Is there a gap in a qutrit chain with the moves 01 ↔ 20 and 21 ↔ 22?

Each site of an infinite chain has the states |0⟩, |1⟩, |2⟩, and H = Σhᵢ, where hᵢ acts on 2 consecutive sites as P₁ + P₂ + P₃, with orthogonal projectors on
P₁: 3|01⟩ − |20⟩
P₂: 2|21⟩ − |22⟩
P₃: the span of |02⟩, |10⟩
Bound Δ, the infimum of the positive spectrum over all finite defects and domain walls between zero-energy states.

All bounds are rounded outwards (lower ones down, upper ones up). The percentage width comes from the printed bounds, as does the percentage after “at least”, which is rounded down.

The moves conserve the count N(1) + N(2). Up to period 3, the repeating patterns on which no term acts are 0 and 1.

Upper bounds. H maps a finite defect in such patterns only to other shapes and positions of it, and any positive level among these is at least Δ. A search of hundreds of defects for low levels gave these examples:
- …111 02 000… and …111 001 000… form a closed class, which stays in place. On it 10H = [[21,−3], [−3,29]]. Here the lowest level is 2.
- …111 000… cannot move. On it H = 1.
- …111 2 000… and …111 01 000… form a closed class, which stays in place. On it 10H = [[1,−3], [−3,29]]. Here the lowest level is (15 − √205)/10 ≤ 0.0682179.

On 3 sites, h₁+h₂ splits the strings on which it acts into connected classes:
001 020 (and 1 more with this spectrum): [[9,−3], [−3,11]]/10, characteristic polynomial 10x² − 20x + 9, eigenvalues (10 − √10)/10, (10 + √10)/10
002 (and 2 more with this spectrum): 1
010 200 (and 1 more with this spectrum): [[19,−3], [−3,1]]/10, characteristic polynomial 10x² − 20x + 1, eigenvalues (10 − 3√10)/10, (10 + 3√10)/10
011 201 210 220: [[9,−3,0,0], [−3,10,0,−3], [0,0,18,−4], [0,−3,−4,3]]/10, characteristic polynomial 500x⁴ − 2000x³ + 2545x² − 1090x + 81, eigenvalues 0.0931, 0.704, 1.30, 1.91
021 022: [[9,−2], [−2,6]]/5, eigenvalues 1, 2
102: 2
121 122: [[4,−2], [−2,1]]/5, eigenvalues 0, 1
211 212 221 222: [[4,0,−2,0], [0,4,0,−2], [−2,0,5,−2], [0,−2,−2,2]]/5, characteristic polynomial x(x − 1)(5x² − 10x + 4), eigenvalues 0, (5 − √5)/5, 1, (5 + √5)/5

Lower bounds. Let εₘ be the least nonzero level of m consecutive terms with open ends. Terms more than 1 apart commute, so their products are ≥ 0, and ‖h‖ ≤ 1. Squaring the block and adding its translates, as Knabe did, then gives Δ ≥ (mεₘ − 1)/(m − 1), which no length below makes positive. More flexibly, a semidefinite program makes Σᵢⱼhᵢhⱼ/(m − |i − j|) − γΣhᵢ/m + Y⊗1 − 1⊗Y ≥ 0 on the block, where Y acts on the excited states of m − 1 terms, within each class of strings that they connect. Over all translates Y cancels and only distant products are missing, so H² ≥ γH and Δ ≥ γ.
m | largest matrix | εₘ ≥ | in the class of | unknowns in Y | γ | seconds
2 | 4 | 0.0513 | 010 | 4 | fails (≈ −0.90) | 0.03
3 | 8 | 0.0513 | 0100 | 36 | 0.0682178 | 0.1
4 | 16 | 0.0513 | 01000 | – | not run | 0.06
5 | 32 | 0.0513 | 010000 | – | not run | 0.2
6 | 64 | 0.0513 | 0100000 | – | not run | 0.3
7 | 128 | 0.0513 | 01000000 | – | not run | 0.8
8 | 256 | 0.0513 | 010000000 | – | not run | 2

What mattered at m = 3. Each version of that inequality is limited by a worst block state (uncertified), whose products at distance 0, 1, … add up to about the best γ, in units of its energy. With Y = 0 it has 25, 50, 25% of its energy on successive terms (averaged over degenerate states), whereas Y forces equal shares.
version | % of its energy in the leading parts of h | products by distance | γ
Y = 0 | P₁: 50, P₃: 50 | 1.000, −1.423, ≈0 | none
no products beyond distance 1 | P₁: 50, P₃: 50 | 1.000, −1.342 | none
full | P₁: 67, P₃: 33 | 1.0000, −1.2572, 0.3254 | 0.0682178

So 0.0682178 ≤ Δ ≤ 0.0682179, a width of under 0.001% of the upper bound. The level ε₈ ≤ 0.0514, with 25, 25, ≈0, ≈0, ≈0, ≈0, 25, 25% of its energy on successive terms (averaged over its degenerate states), lies at least 24% below Δ: the ends put it inside the bulk gap.